The vertical singlet–triplet gap of trans-diphosphene, by partitioning

trans-Diphosphene, HPPH, is a chain H–P–P–H with dihedral angle τ (0° is cis), with its middle bond along z, lying in the yz plane when planar. It has P–H = 1.44 Å, P–P = 2.04 Å, ∠HPP = 94° and τ = 180°. Ĥ is the Coulomb Hamiltonian of 10 electrons (22 more are frozen) in 9 orbitals: 5bu² 6bu² 6ag² 7ag² 2au² of Hartree–Fock (RHF) in cc-pVDZ, and the 4 virtual combinations closest to the STO-3G space. Its rounded integrals define a finite-basis problem, not the continuum one. Energies are in mEh, with totals counted from E(RHF) = −682.612 Eh. The Fock levels are 5bu −715 (68% on P), 6bu −489 (82% on P), 6ag −477 (59% on P), 7ag −366 (92% on P), 2au −352 (100% on P), 2bg 105 (100% on P), 7bu 342 (81% on P), 8ag 433 (61% on P) and 8bu 442 (69% on P). Percentages are uncertified weights of orbitals on sets of like atoms and, below, of vectors in excitations i → a of the RHF determinant (only the largest are listed). The active orbitals are then relaxed to minimize the mean energy of the two states below (CASSCF), and keep their names.

Bound G = E(triplet) − E(singlet) between the lowest states of each spin in these orbitals (labels in C₂h), from growing sets of perturbatively selected configurations. Bounds are rounded outwards. Widths are taken from the printed bounds; other table entries, intermediate steps and diagnostics use unrounded values.

As an exception, the bounds on G come from the printed bounds on the two energies. The Ritz bound U is rounded up.

Each set starts from the heaviest configuration in its spin's lowest state, as found by an untimed diagonalization. The kept configurations give a Ritz bound U, with residual r. Replacing Ĥ's block among the others by anything smaller gives a lower bound, as a small Schur complement. Two choices are a flat floor q, and a scaled diagonal U + κ(D − U), with D each configuration's mean energy. The best q and κ are found from that whole block, and proved by Cholesky factorizations. For small r, the scaled bound is usually about U − e₂/κ, where e₂ = Σr²/(D − U) is the second-order correction.

The singlet (1402 ¹Ag states) starts from RHF's occupations. Its largest second-order terms are 29.4 (2au² → 2bg²), 11.9 (7ag 2au → 2bg 7bu) and 6.13 (6ag 2au → 2bg 7bu). With a residual norm of 273.32 and q = 196, the flat bound is 99.48 − √(96.52² + 273.32²) ≈ −190.4.
kept | ms | U | ‖r‖ | q | flat bound | e₂ | κ | scaled bound | state that limits κ
1 | 1500 | 3.0 | 273 | 196 | −190.4 | 102 | 0.47 | −141.4 | 27% 2au² → 2bg²
6 | 1500 | −31.5 | 225 | 197 | −170.2 | 45.8 | 0.52 | −109.3 | 21% 7ag² → 2bg²
26 | 1400 | −58.3 | 159 | 298 | −123.8 | 19.3 | 0.58 | −91.5 | 7.1% 6ag → 8ag
94 | 1400 | −75.8 | 77.2 | 308 | −95.2 | 3.54 | 0.62 | −82.1 | 44% 6ag 7ag → 2bg²
256 | 1400 | −78.4 | 46.5 | 666 | −81.7 | 1.06 | 0.67 | −80.2 | 8.1% 6ag² 7ag² → 2bg² 7bu²
631 | 3000 | −79.45 | 16.0 | 703 | −79.82 | 0.109 | 0.75 | −79.62 | 6.2% 6ag² 7ag² 2au → 2bg 7bu² 8ag 8bu
With 256 kept, the scaled bound is 0.63 under the uncertified −79.571, and the flat one 2.1. Plain U − e₂ is no bound: with 6 kept it gives −77.3, above that −79.571.

The triplet (1910 ³Bu states) starts from 2au → 2bg. Its largest second-order terms are 4.06 (6bu 6ag 2au → 2bg 7bu 8ag), 3.56 (7ag² 2au → 2bg 7bu²) and 3.15 (6ag 7ag 2au → 2bg 7bu 8bu). With a residual norm of 219.90 and q = 194, the flat bound is 123.67 − √(70.33² + 219.90²) ≈ −107.3.
kept | ms | U | ‖r‖ | q | flat bound | e₂ | κ | scaled bound | state that limits κ
1 | 4900 | 53.4 | 220 | 194 | −107.3 | 45.0 | 0.38 | −41.9 | 67% 7ag → 7bu
11 | 5700 | 46.0 | 204 | 194 | −98.1 | 37.5 | 0.39 | −34.9 | 67% 7ag → 7bu
32 | 4300 | 36.7 | 186 | 196 | −89.5 | 29.4 | 0.41 | −27.4 | 65% 7ag → 7bu
115 | 4900 | 10.5 | 74.3 | 204 | −27.5 | 3.97 | 0.46 | 1.0 | 62% 7ag → 7bu
334 | 4900 | 6.9 | 36.7 | 535 | 3.9 | 0.670 | 0.60 | 5.6 | 9.4% 7ag² → 7bu 8ag
865 | 6400 | 6.134 | 10.4 | 592 | 5.924 | 0.0569 | 0.68 | 6.043 | 10% 7ag² → 8ag 8bu
With 334 kept, the scaled bound is 0.47 under the uncertified 6.072, and the flat one 2.2. Plain U − e₂ is no bound: with 1 kept it gives 8.4, above that 6.072. Ignoring the signs outside the kept 334, as Gershgorin's discs do, would cut κ from 0.60 to −0.49.

Factorizations show that no other symmetry of either spin in this space falls below its bound. Row by row, with the better lower bound, G lies in [−44.9, 194.8], [−3.4, 155.3], [30.9, 128.2], [76.8, 92.6], [84.0, 87.1] and [85.493, 85.754]. The last is [2.3263, 2.3335] eV, with a width of 0.30% of the uncertified |G| = 85.64 mEh. In this space the singlet is lower, as row 3 is the first to show.

Varying P–P, with new orbitals and about 45% kept:
P–P | singlet | energy | triplet | energy | G
2.04 Å | ¹Ag, 89% RHF's occupations | [−79.62, −79.45] | ³Bu, 95% 2au → 2bg | [6.043, 6.134] | [85.493, 85.754]
2.40 Å | ¹Ag, 82% RHF's occupations | [−59.77, −59.59] | ³Bu, 93% 2au → 2bg | [−19.43, −19.28] | [40.16, 40.49]
2.80 Å | ¹Ag, 67% RHF's occupations | [−19.89, −19.75] | ³Bu, 86% 2au → 2bg | [−4.06, −3.93] | [15.69, 15.96]
3.30 Å | ¹Ag, 44% RHF's occupations | [8.332, 8.404] | ³Bu, 63% 2au → 2bg | [14.018, 14.117] | [5.614, 5.785]

So G falls at each step from 2.04 Å to 3.30 Å.